⁴⁶Ti in the d3/2–f7/2 shell model with a surface delta force, spin 2

⁴⁶Ti is modelled as six protons and eight neutrons outside an inert ³²S core, in the finite basis of the orbits 0d3/2 and 0f7/2 at ε = 0 and 2.9 MeV. They interact only through the surface delta force −4πA δ(Ω₁₂), with all radial integrals set to 1 and A = 1 MeV for pairs of isospin 0 and 0.6 MeV for isospin 1. Bound E, the lowest of the 3,041 levels with spin I = 2 and either parity.

Bounds are rounded outwards (lower ones down, upper ones up). Gaps come from the printed numbers.

Diagonal elements of the interaction V, in MeV:
d3/2–d3/2, J = 0…3: −1.20, −1.20, −0.24, −1.20
d3/2–f7/2, J = 2…5: −3.43, −1.14, −0.76, −1.45 (T = 0) and 0, −0.23, 0, −0.73 (T = 1)
f7/2–f7/2, J = 0…7: −2.40, −2.10, −0.57, −0.99, −0.28, −0.94, −0.14, −1.63
Between J = 0 pairs in d3/2, f7/2, V ≈ [−1.20, −1.70; −1.70, −2.40].

Average over all determinants of protons (d3/2)⁴ (f7/2)², neutrons (d3/2)⁴ (f7/2)⁴. Pair counts times means of the unrounded V, isospin 0 then 1, are 10·(−1.200) + 18·(−0.400) for d3/2–d3/2, 12·(−1.500) + 36·(−0.300) for d3/2–f7/2 and 4.5·(−1.333) + 10.5·(−0.343) for f7/2–f7/2. With Σε = 17.4, this centroid, taken without regard to spin, is −40.20.

H is the sum over 91 pairs of V + (ε₁ + ε₂)/13, whose lowest eigenvalues, with their (J, T), are at least −3.316 (0⁺, 1), −3.206 (2⁻, 0), −2.823 (1⁺, 0), −1.446 (3⁺, 0) and −1.232 (5⁻, 0). So E ≥ 91·(−3.316) ≥ −301.76. By Yang's bound one pair state holds at most 14·12/(2·24) = 7/2 pairs, so filling the multiplets gives E ≥ (21/2)·(−3.316) + (35/2)·(−3.206) + (21/2)·(−2.823) + (49/2)·(−1.446) + 28·(−1.232) ≥ −190.49.

Minimizing ⟨H⟩ over two-body density matrices that obey necessary conditions gives a lower bound. Coupled to good angular momentum, the matrix has 24 entries, with ⟨I²⟩ = 6 (which fixes the spin only on average) and ⟨T²⟩ ≥ 2. D, Q and G require ⟨O†O⟩ ≥ 0 for O = aa, a†a† and a†a, and T1 and T2 require ⟨O†O + OO†⟩ ≥ 0 for a†a†a† and a†a†a, in blocks labelled by the rank, parity and isospin of O. Where a row's optimum clearly violates a block not yet imposed, one is named. The last row gives up isospin averaging, to fix exactly Z = 6 valence protons.
conditions | blocks, largest size | E ≥ | gap | violated eigenvalue | time
D | 16, 2 | −208.57 | 2312% | G(1⁺, 0): −9.1 | 10 ms
DQ | 32, 2 | −118.73 | 1025% | G(1⁺, 0): −3.0 | 30 ms
DG | 40, 2 | −54.41 | 104% | Q(0⁺, 1): −0.27 | 30 ms
DQG | 56, 2 | −53.80 | 95% | T2(3/2⁻, 1/2): −0.28 | 50 ms
+T1 | 89, 7 | −53.57 | 92% | T2(3/2⁻, 1/2): −0.23 | 0.1 s
+T2 | 128, 20 | −50.51 | 48% | – | 0.3 s
+sharp Z | 142, 40 | −49.43 | 32% | – | 1 s
From above, diagonalization in the better parity sector (16,771 states, 3 s) gives −47.18. So −49.43 ≤ E ≤ −47.18 MeV, with the lower bound from the +sharp Z row, whose own certificate isn't printed. Gaps to that upper bound are shares of 6.98 MeV, the trial state's gain below the centroid.

In the trial state, the DQG certificate's squares make up its gap of 6.62 MeV (G 95%, Q 3%, D 2%). Of its 24 G blocks, these matter most. Listed, from unrounded values, are the lowest eigenvalue at the DQ optimum, the MeV lost if the block is dropped, its squares' value in the trial state, and the main transitions in its leading square.
block | eigenvalue | loss | value | transitions
(3⁺, 0) | −2.97 | 6.8 | 0.93 | 80% f7/2→f7/2, 20% d3/2→d3/2
(2⁻, 1) | −0.45 | 4.7 | 1.87 | 74% f7/2→d3/2, 26% d3/2→f7/2
(1⁺, 1) | −1.50 | 3.3 | 0.97 | 68% f7/2→f7/2, 32% d3/2→d3/2
(5⁺, 0) | −1.15 | 3.1 | 0.94 | 100% f7/2→f7/2
(2⁻, 0) | −2.19 | 2.2 | 0.15 | 91% f7/2→d3/2, 9% d3/2→f7/2
(4⁻, 0) | −1.92 | 1.8 | 0.55 | 86% f7/2→d3/2, 14% d3/2→f7/2
(2⁺, 1) | 0.11 | 0.94 | 0.70 | 75% f7/2→f7/2, 25% d3/2→d3/2
(1⁺, 0) | −2.99 | 0.42 | 0.06 | 91% d3/2→d3/2, 9% f7/2→f7/2

The orbits' occupations (uncertified), and the number of pairs in the fullest J = 0 isotriplet:
optimum | d3/2 | f7/2 | pairs
DQ | 4.45 | 9.55 | 26.76
DQG | 6.05 | 7.95 | 3.54
+T1 | 6.05 | 7.95 | 3.31
+T2 | 6.87 | 7.13 | 3.52
diagonalization | 7.18 | 6.82 | 3.05

With ⟨H⟩ ≤ −47.17 (just above the upper bound) added, the last rung proves that the lowest state has, on average, 5.23 to 7.97 nucleons in d3/2 and 6.03 to 8.77 in f7/2.